The third gap of the optical superlattice 3 cos 2x + 2 cos 4x + 6 cos 8x

An atom on the infinite line has H = −d²/dx² + V with V = 3 cos 2x + 2 cos 4x + 6 cos 8x, of period π, in recoil units. Bound the gap between bands 3 and 4.

Bounds are rounded outwards (lower ones down, upper ones up). Percentages, and bounds on the gap for this V, come from the printed numbers.

V is even, so by Floquet theory gap n lies between the levels aₙ and bₙ that grow out of cos nx and sin nx. Here they are a₃ and b₃, of antiperiod π. Subdividing the period proves V ≥ v = −8.14, against −11 from the amplitudes alone.

a₃ is the second level among cos x, cos 3x, cos 5x, …, where
V cos x = 1.5 cos x + 2.5 cos 3x + cos 5x + 3 cos 7x + 3 cos 9x
V cos 3x = 2.5 cos x + 4.5 cos 5x + cos 7x + 3 cos 11x
V cos 5x = cos x + 4.5 cos 3x + 1.5 cos 7x + cos 9x + 3 cos 13x
V cos 7x = 3 cos x + cos 3x + 1.5 cos 5x + 1.5 cos 9x + cos 11x + 3 cos 15x
V cos 9x = 3 cos x + cos 5x + 1.5 cos 7x + 1.5 cos 11x + cos 13x + 3 cos 17x
Twice the mean of f(H − E)g, for f and g up to cos 9x, is the matrix

  [2.5 − E, 2.5, 1, 3, 3]
  [2.5, 9 − E, 4.5, 1, 0]
  [1, 4.5, 25 − E, 1.5, 1]
  [3, 1, 1.5, 49 − E, 1.5]
  [3, 0, 1, 1.5, 81 − E]

At E = 8.52 its pivots in Gaussian elimination (exact in sign) are −6.02, 1.52, 0.733, 0.703 and −351. As two are negative, min–max gives a₃ < 8.52. On the omitted waves H − E ≥ q² + v − E, where q ≥ 11 is the wave number. So the Schur complement is at least the matrix minus Σ uuᵀ/(q² + v − E), with u each wave's column of couplings. For the lower bound take E = 8.44:

omitted | u | denominator
cos 11x | (0, 3, 0, 1, 1.5) | 121 − 8.14 − 8.44 = 104.42
cos 13x | (0, 0, 3, 0, 1) | 169 − 8.14 − 8.44 = 152.42
cos 15x | (0, 0, 0, 3, 0) | 225 − 8.14 − 8.44 = 208.42
cos 17x | (0, 0, 0, 0, 3) | 289 − 8.14 − 8.44 = 272.42

The entries that change are
(2, 2): 0.56 − 9/104.42 ≈ 0.4738
(2, 4): 1 − 3/104.42 ≈ 0.9713
(2, 5): 0 − 4.5/104.42 ≈ −0.0431
(3, 3): 16.56 − 9/152.42 ≈ 16.5010
(3, 5): 1 − 3/152.42 ≈ 0.9803
(4, 4): 40.56 − 1/104.42 − 9/208.42 ≈ 40.5072
(4, 5): 1.5 − 1.5/104.42 ≈ 1.4856
(5, 5): 72.56 − 2.25/104.42 − 1/152.42 − 9/272.42 ≈ 72.4989

The pivots become −5.94, 1.53, 0.801, 5.01 and 22.6. As only one is negative, a₃ ≥ 8.44.

b₃ is the second level among sin x, sin 3x, sin 5x, …, where
V sin x = −1.5 sin x + 0.5 sin 3x + sin 5x − 3 sin 7x + 3 sin 9x
V sin 3x = 0.5 sin x − 1.5 sin 5x + sin 7x + 3 sin 11x
V sin 5x = sin x − 1.5 sin 3x + 1.5 sin 7x + sin 9x + 3 sin 13x
V sin 7x = −3 sin x + sin 3x + 1.5 sin 5x + 1.5 sin 9x + sin 11x + 3 sin 15x
V sin 9x = 3 sin x + sin 5x + 1.5 sin 7x + 1.5 sin 11x + sin 13x + 3 sin 17x
Up to sin 9x the matrix is

  [−0.5 − E, 0.5, 1, −3, 3]
  [0.5, 9 − E, −1.5, 1, 0]
  [1, −1.5, 25 − E, 1.5, 1]
  [−3, 1, 1.5, 49 − E, 1.5]
  [3, 0, 1, 1.5, 81 − E]

At E = 8.88 its pivots are −9.38, 0.147, 1.96, −9.57 and 90.3. As two are negative, b₃ < 8.88. For the lower bound take E = 8.79:

omitted | u | denominator
sin 11x | (0, 3, 0, 1, 1.5) | 121 − 8.14 − 8.79 = 104.07
sin 13x | (0, 0, 3, 0, 1) | 169 − 8.14 − 8.79 = 152.07
sin 15x | (0, 0, 0, 3, 0) | 225 − 8.14 − 8.79 = 208.07
sin 17x | (0, 0, 0, 0, 3) | 289 − 8.14 − 8.79 = 272.07

The entries that change are
(2, 2): 0.21 − 9/104.07 ≈ 0.1235197
(2, 4): 1 − 3/104.07 ≈ 0.9711732
(2, 5): 0 − 4.5/104.07 ≈ −0.0432401
(3, 3): 16.21 − 9/152.07 ≈ 16.1508167
(3, 5): 1 − 3/152.07 ≈ 0.9802722
(4, 4): 40.21 − 1/104.07 − 9/208.07 ≈ 40.1571364
(4, 5): 1.5 − 1.5/104.07 ≈ 1.4855866
(5, 5): 72.21 − 2.25/104.07 − 1/152.07 − 9/272.07 ≈ 72.1487243

The pivots become −9.29, 0.150, 2.36, 2.67 and 37.4. As only one is negative, b₃ ≥ 8.79.

So 0.27 ≤ b₃ − a₃ ≤ 0.44. With other numbers of waves in each sector:

waves | a₃ | b₃ | uncertainty/gap | time
2 | [7.4, 9.9] | [8.66, 9.03] | 820% | 2 ms
3 | [8.42, 8.58] | [8.78, 8.90] | 80% | 3 ms
4 | [8.440, 8.521] | [8.790, 8.876] | 48% | 2 ms
5 | [8.442, 8.516] | [8.790, 8.875] | 45% | 16 ms
6 | [8.4467, 8.4515] | [8.79688, 8.79729] | 1.5% | 3 ms
7 | [8.447039, 8.447128] | [8.796898, 8.796961] | 0.043% | 2 ms
8 | [8.447042, 8.447060] | [8.796900, 8.796919] | 0.011% | 2 ms
9 | [8.447042, 8.447058] | [8.796900, 8.796919] | 0.010% | 3 ms
10 | [8.44704282, 8.44704343] | [8.79690054, 8.79690059] | 0.00019% | 3 ms

The gap therefore lies in [0.34985711, 0.34985777].

Perturbatively, a₃ − b₃ is about twice the amplitude for scattering from wave number −3 to 3. Keeping only forward steps:
−3 → −1 → 1 → 3: 1.5×1.5×1.5/(8×8) ≈ 0.05273
−3 → −1 → 3: 1.5×1/8 ≈ 0.1875
−3 → 1 → 3: 1×1.5/8 ≈ 0.1875
Twice their sum is about 0.855, with the wrong sign.

Changing one amplitude:

amplitude of cos 8x | a₃ − b₃
−6 | [1.95, 1.96]
0 | [0.777, 0.778]
3 | [0.182, 0.183]
6 | [−0.350, −0.349]
12 | [−1.13, −1.12]
18 | [−1.54, −1.53]

The change of sign proves that gap 3 closes for some amplitude between 3 and 6.